Consistent marginals for the spin-(3/2, ½) XXZ two-leg ladder

Each cell n ∈ ℤ has spins aₙ and bₙ of lengths 3/2 and ½ (ħ = 1), and

H = Σₙ [aˣₙaˣₙ₊₁ + aʸₙaʸₙ₊₁ + bˣₙbˣₙ₊₁ + bʸₙbʸₙ₊₁ + 2 (aᶻₙaᶻₙ₊₁ + bᶻₙbᶻₙ₊₁) − 0.5 (aˣₙbˣₙ + aʸₙbʸₙ) − aᶻₙbᶻₙ].

Bound the ground-state energy per cell, e, by requiring a cluster's density matrix to look translation invariant.

Gaps and percentages come from the printed, rounded numbers, unless stated otherwise.

On the consecutive sites a₁, b₁, a₂, b₂, a₃ (written a₁…a₃), sharing each term equally among its copies gives

K = (1/2) (aˣ₁aˣ₂ + aʸ₁aʸ₂ + aˣ₂aˣ₃ + aʸ₂aʸ₃) + bˣ₁bˣ₂ + bʸ₁bʸ₂ + aᶻ₁aᶻ₂ + aᶻ₂aᶻ₃ + 2 bᶻ₁bᶻ₂ − (1/4) (aˣ₁bˣ₁ + aʸ₁bʸ₁ + aˣ₂bˣ₂ + aʸ₂bʸ₂) − (1/2) (aᶻ₁bᶻ₁ + aᶻ₂bᶻ₂),

whose translates add up to H. The lowest sectors of K begin at −5.090 for total Sᶻ = ±½ (46 states), −6.21643 for ±3/2 (38) and −4.397 for ±5/2 (25). So e ≥ −6.2165 (bounds are verified and rounded outwards). Averaged over translations, the true state has the same reduced density matrix (marginal) on a₁b₁a₂ and a₂b₂a₃, and minimizing ⟨K⟩ under that condition raises the bound to −6.1321. To see what matters, each row below requires one more operator to have the same mean on all its copies in the cluster. Each was picked for its gain and simplicity, from up to 13 tried at that step. Any last rows that gained almost nothing are left out.

operator | copies' means in the previous optimal density matrix | e ≥ | part of the full gain so far | lost if only this row is dropped (from unrounded values)
(aᶻₙ)² | 2.16, 2.08, 2.15 | −6.1364 | 95% | 76%
aᶻₙbᶻₙ | 0.588, 0.582 | −6.1346 | 97% | 3%
aˣₙbˣₙ + aʸₙbʸₙ | 0.032, 0.022 | −6.1336 | 98% | 1%

The multipliers of these conditions add terms that cancel between translates. Rounded, they give the certificate

K′ = 0.5 (aˣ₁aˣ₂ + aʸ₁aʸ₂) + 0.5 (aˣ₂aˣ₃ + aʸ₂aʸ₃) + bˣ₁bˣ₂ + bʸ₁bʸ₂ + aᶻ₁aᶻ₂ + aᶻ₂aᶻ₃ + 2 bᶻ₁bᶻ₂ − 0.5 (aˣ₂bˣ₂ + aʸ₂bʸ₂) + 0.3 aᶻ₁bᶻ₁ − 1.3 aᶻ₂bᶻ₂ + 0.6 (aᶻ₁)² − 1.2 (aᶻ₂)² + 0.6 (aᶻ₃)².

The lowest sectors of K′ begin at −6.132 for total Sᶻ = ±½, −6.13422 for ±3/2 and −3.481 for ±5/2. So e ≥ −6.1343. The last row's −6.1336 uses the multipliers before rounding, and the full −6.1321 uses all the conditions, in separate certificates.

On a₁…b₃, equal shares give −6.1400, and equal marginals on a₁…b₂ and a₂…b₃ give −6.0209.

operator | copies' means in the previous optimal density matrix | e ≥ | part of the full gain so far | lost if only this row is dropped (from unrounded values)
(aᶻₙ)² | 2.160, 2.080, 2.160 | −6.0571 | 70% | 8%
aᶻₙbᶻₙ | 0.685, 0.644, 0.685 | −6.0322 | 91% | 20%
aˣₙbˣₙ + aʸₙbʸₙ | 0.037, 0.012, 0.037 | −6.0242 | 97% | 7%
bᶻₙaᶻₙ₊₁ | −0.690, −0.692 | −6.0234 | 98% | 0.7%

Rounded, the multipliers of these conditions give

K″ = 0.5 (aˣ₁aˣ₂ + aʸ₁aʸ₂) + 0.5 (aˣ₂aˣ₃ + aʸ₂aʸ₃) + 0.5 (bˣ₁bˣ₂ + bʸ₁bʸ₂) + 0.5 (bˣ₂bˣ₃ + bʸ₂bʸ₃) + aᶻ₁aᶻ₂ + aᶻ₂aᶻ₃ + bᶻ₁bᶻ₂ + bᶻ₂bᶻ₃ − 0.5 (aˣ₂bˣ₂ + aʸ₂bʸ₂) + aᶻ₁bᶻ₁ − 2.3 aᶻ₂bᶻ₂ + 0.3 aᶻ₃bᶻ₃ + 0.4 (aᶻ₁)² − 0.8 (aᶻ₂)² + 0.4 (aᶻ₃)² + 0.7 bᶻ₁aᶻ₂ − 0.7 bᶻ₂aᶻ₃.

The lowest sectors of K″ begin at −5.921 for total Sᶻ = 0, −6.0292 for ±1 and −6.024 for ±2. So e ≥ −6.0292. The last row's −6.0234 uses the multipliers before rounding, and the full −6.0209 uses all the conditions, in separate certificates.

Matrix-product states of bond dimension χ give e ≤ −5.956 (χ = 2), −6.007 (χ = 4), −6.0127 (χ = 8) and −6.0129 (χ = 16 to 32). The best product state found has −5.7500, so the correlation energy is about 0.2629. The table's three lower bounds impose no condition, equal means for the terms of H, and equal marginals. The gap from the third to −6.0129 is given relative to the correlation energy.

best cluster tried of each length | states | no condition | terms of H | marginals | gap | time
a₁…b₂ | 64 | −6.583 | −6.583 | −6.583 | 217% | 0.2 s
a₁…a₃ | 256 | −6.2165 | −6.197 | −6.1321 | 45% | 0.1 s
a₁…b₃ | 512 | −6.1400 | −6.085 | −6.0209 | 3.0% | 0.3 s
b₁…b₄ | 1024 | −6.129 | −6.085 | −6.0205 | 2.9% | 3 s

Hence −6.0205 ≤ e ≤ −6.0129. The lower bound comes from the marginals on b₁…b₄, by a separate certificate that is not printed. On b₁…b₄, operators outside H close 89% of the gap left at −6.085.

uncertified mean | optimum on 5 spins | on 7 | trial state
aˣₙaˣₙ₊₁ + aʸₙaʸₙ₊₁ | −0.503 | −0.470 | −0.441
bˣₙbˣₙ₊₁ + bʸₙbʸₙ₊₁ | −0.291 | −0.104 | −0.099
aᶻₙaᶻₙ₊₁ | −2.120 | −2.134 | −2.145
bᶻₙbᶻₙ₊₁ | −0.249 | −0.239 | −0.240
aˣₙbˣₙ + aʸₙbʸₙ | 0.023 | 0.011 | 0.010
aᶻₙbᶻₙ | 0.588 | 0.693 | 0.699
(aᶻₙ)² | 2.146 | 2.158 | 2.167

The optimum has entropy 1.27 bits on a₁…a₃ but 1.80 on a₁b₁a₂, a drop that no translation-invariant state can have. On b₁…b₄ the drop is 0.21 bits.

With coefficient g on O = aᶻₙbᶻₙ, equal marginals within a₁…b₃ and freshly optimized trial states with χ ≤ 16 give:

g | e ≥ | e ≤ | product state | gap | ⟨O⟩ at the optimum | in the trial state
−0.25 | −5.534 | −5.507 | −5.188 | 8.5% | 0.535 | 0.631
−0.5 | −5.685 | −5.670 | −5.375 | 5.1% | 0.643 | 0.668
−1 | −6.0209 | −6.0129 | −5.7500 | 3.0% | 0.693 | 0.699
−1.5 | −6.3721 | −6.3662 | −6.1250 | 2.4% | 0.710 | 0.713
−2 | −6.7295 | −6.7247 | −6.5000 | 2.1% | 0.719 | 0.721